One qubit and two modes with transverse and anisotropic coupling

With Pauli matrices X, Y, Z and untruncated oscillators a and b, in units of a's quantum,
H = 0.5Z + a†a + 2b†b + X(a + a†) + [(0.5X − 0.25iY)b† + h.c.].
Bound the ground energy E from below, by sums of squares and by constraints on the ground state's moments.

Bounds are rounded outwards (lower ones down, upper ones up). Gaps and percentages come from the printed numbers, unless stated otherwise.

H is real and commutes with Z(−1)^(a†a + b†b). A Ritz state with up to 12 quanta gives E ≤ −1.24154906, which is S ≈ 0.742 below the uncoupled level at −0.500. Dropping the squares A†A with A = X + a and 2A†A with A = 0.25X − 0.125iY + b leaves −1.15625 + 0.375Z, so E ≥ −1.5313, a gap of 0.39 S.

Any other squares A†A may be dropped too, if what remains acts on the qubit alone. Letting A combine a, a†, b, b† and qubit operators of the same symmetry gives −1.3266, closing 71% of that gap. Further terms in A, the best pair first:
Za and Za†: −1.2687, 91% closed (in their place, the pair with Zb would reach about −1.3166).

Pruned and rounded, such a certificate is H = R + Σ Qᵢⱼvᵢ†vⱼ, with Q positive semidefinite and given by its lower triangle:
v = (X, iY, a, a†, b, Za, Za†),
Q = [0.66; −0.276, 0.567; 0.45, −0.05, 0.473; 0.05, −0.05, 0, 0.027; 0.5, −0.25, 0, 0, 2; −0.05, 0.45, 0.026, 0, 0, 0.473; −0.05, 0.05, 0, −0.026, 0, 0, 0.027].
Expanding reproduces H's terms with oscillators, here up to adjoints:
Xa: 0.45 + 0.05 + 0.45 + 0.05 = 1
Xb: 0.5
iYb: 0.25
a†a: 0.473 + 0.027 + 0.473 + 0.027 = 1
b†b: 2
iYa: 0.05 − 0.05 + 0.05 − 0.05 = 0
Za†a: 2·0.026 − 2·0.026 = 0
What remains is R = −1.281, so E ≥ −1.281. This short version closes 86% of the first gap.

Allowing every A that is linear in the oscillators is the same as minimizing ⟨H⟩ over moments of degree 2 with all ⟨A†A⟩ ≥ 0, and gives −1.2679. An eigenstate also has ⟨[H, O]⟩ = 0, which that optimum violates. Of the most violated cases, these four gain most, with shares from unrounded bounds:
[H, Xa] = −1 − Xa + iYa + 0.5(Zab − Zb†a) has the mean 0.068. Imposed alone, it closes 16% of what is left.
[H, iYa] = −Z + Xa − iYa − 2(Za² + Za†a) − Zab − Zb†a has the mean 0.067. Imposed alone, it closes under 1% of what is left.
[H, Xb] = −0.5 − 0.25Z − 2Xb + iYb + 0.5(Zb² − Zb†b) has the mean 0.016. Imposed alone, it closes under 1% of what is left.
[H, iYb] = −0.25 − 0.5Z + Xb − 2iYb − 2(Zab + Za†b) − Zb² − Zb†b has the mean 0.017. Imposed alone, it closes under 1% of what is left.
A ground state has ⟨O†[H, O]⟩ ≥ 0 as well, since O cannot lower its energy. The cases that limit the fourth moments are
O = a²: ⟨2Xa†²a + 2a†²a²⟩ ≤ 0.
O = ab: ⟨0.5Xa†b†a − 0.25iYa†b†a + Xa†b†b + 3a†b†ab⟩ ≤ 0.
O = b²: ⟨Xb†²b − 0.5iYb†²b + 4b†²b²⟩ ≤ 0.

In the table O runs over the products whose commutator fits the degree, and ⟨Oᵢ†[H, Oⱼ]⟩ is a positive matrix.
constraints | moments | lower bound | gap/S | time
degree 2: squares | 17 | −1.2679 | 0.036 | 10 ms
and [H, O] | 17 | −1.2564 | 0.020 | 20 ms
and O†[H, O] | 17 | −1.2564 | 0.020 | 20 ms
degree 4: squares alone | 75 | −1.2679 | 0.036 | 50 ms
and O†[H, O] for O = a², ab, b² | 75 | −1.2441 | 0.0034 | 40 ms
and [H, O] | 75 | −1.24251 | 0.0013 | 50 ms
and O†[H, O] | 75 | −1.24154924 | 2.4e-7 | 90 ms
Squares of degree 4 alone gain nothing, as their quartic terms cannot cancel. The solver's residuals are bounded with the ground state's ‖aᵏψ‖ ≤ 1 and ‖bᵏψ‖ ≤ 0.375ᵏ, which follow from taking those powers for O. Maximizing ⟨H⟩ under the last row's constraints gives E ≤ −1.214 with no trial state.

With ⟨H⟩ held below the Ritz bound, the sixth row encloses these moments of the equal mixture of ground states:
moment | first row's optimum (uncertified) | proved
⟨Z⟩ | −0.422 | [−0.393, −0.385]
⟨Xa⟩ | −0.889 | [−0.857, −0.853]
⟨Xb⟩ | −0.199 | [−0.200, −0.198]
⟨iYb⟩ | 0.019 | [0.008, 0.011]
⟨a²⟩ | 0.889 | [0.853, 0.857]
⟨a†a⟩ | 0.820 | [0.762, 0.769]
⟨b†b⟩ | 0.045 | [0.0452, 0.0459]